A donor in a prolate valley and a parabolic well

The masses along x, y and z are 1, 1 and 10. In effective atomic units H = ½p_x² + ½p_y² + 0.05p_z² + 0.05z² − 1/r. Enclose E, the lowest level with L_z = m = 2 and even parity under z → −z, in the 3D continuum.

Bounds are rounded outwards (lower ones down, upper ones up). Gaps and percentages come from the printed numbers.

Without the attraction the spectrum starts at E₀ = 0.05, the zero-point energy of the well.

Lowering every inverse mass to 0.1 and dropping the harmonic term leaves a Coulomb level with n = 3, so E ≥ −1/(2·0.1·3²) ≥ −0.55556. The kinetic energy contains 0.05(p_x² + p_y² + p_z²) and 0.45(p_x² + p_y²). Each can take part of the charge, as a Coulomb problem in 3 and 2 dimensions with n ≥ 3 and 5/2. Shares in the ratio 0.9 : 5.625 give E ≥ −1/13.05 ≥ −0.07663. From above, the trial function r² e^(−λr) with nℓ = 3d has ⟨H⟩ = (61/140)λ² − (1/3)λ + 0.1/λ², and λ = 0.81 gives E ≤ 0.16829.

To prove E ≥ ε, show that H − ε has no negative eigenvalue. For a share t of the kinetic energy, write H − ε = [t(p² + λ²)/2 − 1/r] + W. The bracket is diagonal in the Sturmians, which are Coulomb functions with the common exponent λ and ⟨1/r⟩ = 1. Its entries are tλn − 1, with n = radial nodes + ℓ + 1, so only the first few are negative. W is a sum of squares ‖Xψ‖². Projecting each Xψ on a few Sturmians can only lower it, and leaves a finite matrix (Bazley–Fox).

Take t = 0.1, λ = 1.45 and ε = −0.10513, so that W = 0.45(p_x² + p_y²) + 0.05z² + 0.000005. Drop the last term, which is positive. Let c₁ to c₈ be ψ's coefficients on (nℓ) = 3d, 4d, 5d, 5g, 6d, 6g, 7d, 7g. The bracket is nonnegative on all others, and on these it gives
  −0.565c₁² − 0.42c₂² − 0.275c₃² − 0.275c₄² − 0.13c₅² − 0.13c₆² + 0.015c₇² + 0.015c₈².
Projected on n ≤ 5, the term in p_x² + p_y² adds
  1.653(c₁ + (17√6/114)c₂ − 0.1149c₃ + (25√7/266)c₄ − (2√14/133)c₅ + 0.07863c₆)²
  + 1.751(c₂ + (9√14/119)c₃ − (√42/714)c₄ − (4√21/119)c₅ + 0.2153c₆)²
  + 1.184(c₃ − (√3/54)c₄ + (√6/4)c₅ − (√30/54)c₆)²
  + 0.7250(c₄ + (√10/10)c₆)²
  + 0.6525(c₅)²
  + 0.6525(c₆)².
The term in z² adds
  0.09841(c₁ − (√6/2)c₂ + (√21/7)c₃ + (5√7/7)c₄ − (√14/28)c₅ − (√70/14)c₆)²
  + 0.1476(c₂ − (3√14/7)c₃ − (10√42/63)c₄ + (3√21/14)c₅ + 2.114c₆ − (√21/21)c₇ − (√2310/63)c₈)².
The sum has the diagonal 1.19, 1.85, 1.49, 1.06, 1.16, 1.39, 0.0220, 0.101. Eliminating c₈ down to c₁ gives the pivots 0.101, 0.016, 0.825, 1.03, 0.907, 0.769, 0.878, 0.302. With no negative pivots, E ≥ −0.10513.

Now every square is projected on n ≤ N + 1 and ℓ ≤ max ℓ + 1. The upper bound is Rayleigh–Ritz's on n ≤ N, with its own λ, and both are checked in interval arithmetic.
N | max ℓ | functions | λ | t | lower | upper | gap/binding | seconds, given λ
3 | 2 | 1 | 1.7 | – | none found | 0.1685 | – | 0.07
4 | 3 | 2 | 1.5 | 0.096 | −0.107 | 0.16 | 3.4 | 0.09
5 | 4 | 4 | 1.3 | 0.097 | −0.081 | 0.058 | 1.8 | 0.1
7 | 6 | 9 | 1.5 | 0.067 | −0.061 | 0.020 | 1.0 | 0.1
9 | 8 | 16 | 1.5 | 0.06 | −0.048 | 0.000 | 0.61 | 0.1
12 | 11 | 30 | 1.5 | 0.054 | −0.039 | −0.011 | 0.36 | 0.1
16 | 15 | 56 | 1.5 | 0.05 | −0.0322 | −0.0216 | 0.14 | 0.1
22 | 19 | 108 | 2 | 0.031 | −0.0294 | −0.0256 | 0.049 | 0.1
30 | 23 | 198 | 2.5 | 0.021 | −0.02861 | −0.0271 | 0.019 | 0.2
42 | 29 | 378 | 3 | 0.015 | −0.02837 | −0.02801 | 0.0046 | 0.5
57 | 37 | 684 | 4 | 0.0092 | −0.028320 | −0.028259 | 7.8e-4 | 2
λ and t are only roughly tuned in each row, so a row can do worse than an earlier bound. The binding energy obeys 0.078259 ≤ E₀ − E ≤ 0.078320, and relative gaps use its lower end. The earlier lower bounds fall short of the best upper one by 674% (heaviest mass), 62% (split charge) and 98.2% (the worked projection).

At N = 30 and ε = −0.02861, W = 0.4895(p_x² + p_y²) + 0.0395|p_z − iz|² + 0.0105z² + 0.002485. Without the term in p_x² + p_y², the bound is −2.1; without |p_z − iz|², the bound is −0.02896; without z², the bound is −0.0339.

Keeping only the lowest angular momenta, at N = 30 and the same λ, with t searched afresh:
max ℓ | its weight in ψ at N = 57 (uncertified) | lower | upper
2 | 0.4629 | −0.17 | 0.16
4 | 0.2271 | −0.114 | 0.057
6 | 0.1314 | −0.085 | 0.019
8 | 0.0761 | −0.063 | −0.001
10 | 0.0438 | −0.048 | −0.011

The best Ritz function's moments (uncertified), with the first trial's in brackets, are ⟨1/r⟩ ≈ 0.154 (0.270), ⟨x² + y²⟩ ≈ 68.1 (18.3), ⟨z²⟩ ≈ 0.489 (3.05), ⟨p_x² + p_y²⟩ ≈ 0.152 (0.562) and ⟨p_z²⟩ ≈ 0.513 (0.0937).

Other levels, bounded the same way:
sector | level | lower | upper | level − E ≥ | ≤
m = 0, even in z | 1 | −0.918410 | −0.918389 | −0.890151 | −0.890069
m = 1, even in z | 1 | −0.147821 | −0.147818 | −0.119562 | −0.119498

Varying the coefficient of z²:
coefficient of z² | E₀ | binding at least | at most
0.008 | 0.02 | 0.076630 | 0.076636
0.032 | 0.04 | 0.07786 | 0.07801
0.05 | 0.05 | 0.078259 | 0.078320
0.128 | 0.08 | 0.0772 | 0.0792